Three qubits on a triangle with XY exchange, and one mode with bond coupling

With Pauli matrices X, Y, Z and an untruncated oscillator a, in units of a's quantum,
H = 0.25(Z₁ + Z₂ + Z₃) − 0.25(X₁X₂ + Y₁Y₂ + X₁X₃ + Y₁Y₃ + X₂X₃ + Y₂Y₃) + a†a + 0.5(X₁X₂ + Y₁Y₂ − X₂X₃ − Y₂Y₃)(a + a†).
Bound the ground energy E from below, by sums of squares and by constraints on the ground state's moments.

Bounds are rounded outwards (lower ones down, upper ones up). Gaps and percentages come from the printed numbers, unless stated otherwise.

H is real and commutes with Z₁Z₂Z₃ and the relabelling (3 → 1, 1 → 3, a → −a). A Ritz state with up to 16 quanta gives E ≤ −2.13128, which is S ≈ 0.881 below the uncoupled level at −1.250. Dropping the square A†A with A = 0.5(X₁X₂ + Y₁Y₂ − X₂X₃ − Y₂Y₃) + a leaves −1 + 0.25(Z₁ + Z₂ + Z₃) − 0.25(X₁X₂ + Y₁Y₂ − X₁X₃ − Y₁Y₃ + X₂X₃ + Y₂Y₃) + 0.5(Z₁Z₂ + Z₂Z₃), so E ≥ −2.5308, a gap of 0.45 S.

Any other squares A†A may be dropped too, if what remains acts on the qubits alone. Letting A combine a, a† and qubit operators of the same symmetry gives −2.2210, closing 78% of that gap. Further terms in A, the best pair first, with the runners-up in brackets:
X₁Z₂X₃a and X₁Z₂X₃a†: −2.1778, 88% closed (in their place, the pair with Y₁Z₂Y₃a would reach about −2.1778 and that with X₁X₃a −2.1778).
Z₂a and Z₂a†: −2.1633, 92% closed (in their place, the pair with X₁X₃a would reach about −2.1633 and that with Z₁Z₃a −2.1666).
Y₁Z₂Y₃a and Y₁Z₂Y₃a†: −2.1440, 97% closed (in their place, the pair with X₁X₃a would reach about −2.1546 and that with (i(X₁Y₂a + Y₂X₃a)) −2.1560).

Pruned and rounded, such a certificate is H = R + Σ Qᵢⱼvᵢ†vⱼ, with Q positive semidefinite and given by its lower triangle:
v = (X₁X₂ − X₂X₃, i(X₁Y₂ − Y₂X₃), Y₁Y₂ − Y₂Y₃, Z₁Z₂ − Z₂Z₃, i(X₁Z₂Y₃ − Y₁Z₂X₃), a, a†, X₁Z₂X₃a, X₁Z₂X₃a†),
Q = [0.266; 0.023, 0.013; 0.255, 0.03, 0.255; 0.027, −0.022, 0.006, 0.067; −0.102, 0.015, −0.077, −0.073, 0.108; 0.432, 0.07, 0.449, −0.04, −0.069, 0.874; 0.068, −0.006, 0.051, 0.04, −0.069, 0.028, 0.065; 0.038, 0.005, 0.034, 0, −0.019, 0.033, 0.033, 0.031; −0.038, −0.005, −0.034, 0, 0.019, −0.033, −0.033, −0.028, 0.03].
Expanding reproduces H's terms with oscillators, for example:
X₁X₂a: 0.432 + 0.068 − 0.005 + 0.005 = 0.5
Y₁Y₂a: 0.449 + 0.051 = 0.5
a†a: 0.874 + 0.065 + 0.031 + 0.03 = 1
Z₁a: −0.019 + 0.019 = 0
iX₁Y₂a: 0.038 + 0.038 − 0.07 − 0.006 = 0
Z₁Z₂a: −0.04 + 0.04 = 0
X₁X₂Z₃a: −0.034 + 0.034 = 0
iX₁Z₂Y₃a: 0.069 − 0.069 = 0
a²: 0.028 − 0.028 = 0
X₁Z₂X₃a²: −0.033 + 0.033 = 0
What remains is R = −1.513 + 0.19(Z₁ + Z₃) + 0.342Z₂ − 0.084(X₁X₂ + X₂X₃) + 0.008(Y₁Y₂ + Y₂Y₃) + 0.51(Z₁Z₂ + Z₂Z₃) + 0.016X₁X₃ − 0.032Y₁Y₃ + 0.35Z₁Z₃ − 0.074(X₁X₂Z₃ + Z₁X₂X₃) − 0.026X₁Z₂X₃, whose lowest eigenvalue gives E ≥ −2.222. This short version closes 77% of the first gap.

Allowing every A that is linear in the oscillator is the same as minimizing ⟨H⟩ over moments of degree 2 with all ⟨A†A⟩ ≥ 0, and gives −2.1440. An eigenstate also has ⟨[H, O]⟩ = 0, which that optimum violates. Of the most violated cases, these four gain most, with shares from unrounded bounds:
[H, Z₁Z₂a] = 0.5(X₁X₂ + Y₁Y₂) − 0.5i(Z₁X₂Y₃ − Z₁Y₂X₃) − Z₁Z₂a − 0.5i(X₁Z₂Y₃a − Y₁Z₂X₃a + Z₁X₂Y₃a − Z₁Y₂X₃a) − i(Z₁X₂Y₃a² + Z₁X₂Y₃a†a − Z₁Y₂X₃a² − Z₁Y₂X₃a†a) has the mean −0.28. Imposed alone, it closes 70% of what is left.
[H, Z₁a] = 0.5i(X₁Y₂ − Y₁X₂) + 0.5(Z₁X₂X₃ + Z₁Y₂Y₃) − Z₁a − 0.5i(X₁Y₂a − Y₁X₂a + X₁Y₃a − Y₁X₃a) + i(X₁Y₂a² + X₁Y₂a†a − Y₁X₂a² − Y₁X₂a†a) has the mean 0.28. Imposed alone, it closes 70% of what is left.
[H, iX₁Z₂Y₃a] = 0.5(X₁X₂ + Y₂Y₃) + 0.5i(X₁Y₂Z₃ − Z₁X₂Y₃) + 0.5(X₁X₂a − Z₁Z₂a − Y₂Y₃a + Z₂Z₃a) + 0.5(X₁Z₂X₃a − Y₁Z₂Y₃a) − iX₁Z₂Y₃a + X₁X₂a² + X₁X₂a†a + Y₂Y₃a² + Y₂Y₃a†a has the mean 0.28. Imposed alone, it closes 39% of what is left.
[H, iX₁Y₃a] = 0.5i(X₁Y₂ − X₂Y₃) + 0.5(X₁X₂Z₃ + Z₁Y₂Y₃) − 0.5(Z₁a − Z₃a) + 0.5(X₁X₃a − Y₁Y₃a) − iX₁Y₃a + 0.5(X₁X₂Z₃a − Z₁Y₂Y₃a) + X₁X₂Z₃a² + X₁X₂Z₃a†a + Z₁Y₂Y₃a² + Z₁Y₂Y₃a†a has the mean −0.28. Imposed alone, it closes 39% of what is left.
A ground state has ⟨O†[H, O]⟩ ≥ 0 as well, since O cannot lower its energy. One case limits the fourth moment:
O = a²: ⟨X₁X₂a†²a + Y₁Y₂a†²a − X₂X₃a†²a − Y₂Y₃a†²a + 2a†²a²⟩ ≤ 0.

In the table O runs over the products whose commutator fits the degree, and ⟨Oᵢ†[H, Oⱼ]⟩ is a positive matrix. A row keeps the bound from a subset of its constraints if that came out higher.
constraints | moments | lower bound | gap/S | time
degree 2: squares | 59 | −2.1440 | 0.014 | 10 ms
and [H, O] | 59 | −2.1341 | 0.0032 | 10 ms
and O†[H, O] | 59 | −2.1341 | 0.0032 | 60 ms
degree 4: squares alone | 137 | −2.1440 | 0.014 | 90 ms
and O†[H, O] for O = a² | 137 | −2.1338 | 0.0029 | 60 ms
and [H, O] | 137 | −2.13174 | 5.2e-4 | 70 ms
and O†[H, O] | 137 | −2.13174* | 5.2e-4 | 1 s
*Proved, but the solver was too inaccurate to tell whether these constraints give more.
Squares of degree 4 alone gain nothing, as their quartic terms cannot cancel. The solver's residuals are bounded with the ground state's ‖aᵏψ‖ ≤ 2ᵏ, which follows from taking those powers for O.

With ⟨H⟩ held below the Ritz bound, the sixth row encloses these moments of the equal mixture of ground states:
moment | first row's optimum (uncertified) | proved
⟨Z₁⟩ | −0.584 | [−0.539, −0.535]
⟨Z₂⟩ | 0.168 | [0.071, 0.077]
⟨X₁X₂⟩ | 0.212 | [0.235, 0.242]
⟨Y₁Y₂⟩ | 0.212 | [0.235, 0.242]
⟨X₁X₃⟩ | −0.339 | [−0.34, −0.32]
⟨Y₁Y₃⟩ | −0.339 | [−0.34, −0.32]
⟨X₁X₂a⟩ | −0.899 | [−0.868, −0.857]
⟨Y₁Y₂a⟩ | −0.899 | [−0.868, −0.857]
⟨a²⟩ | 1.798 | [1.71, 1.74]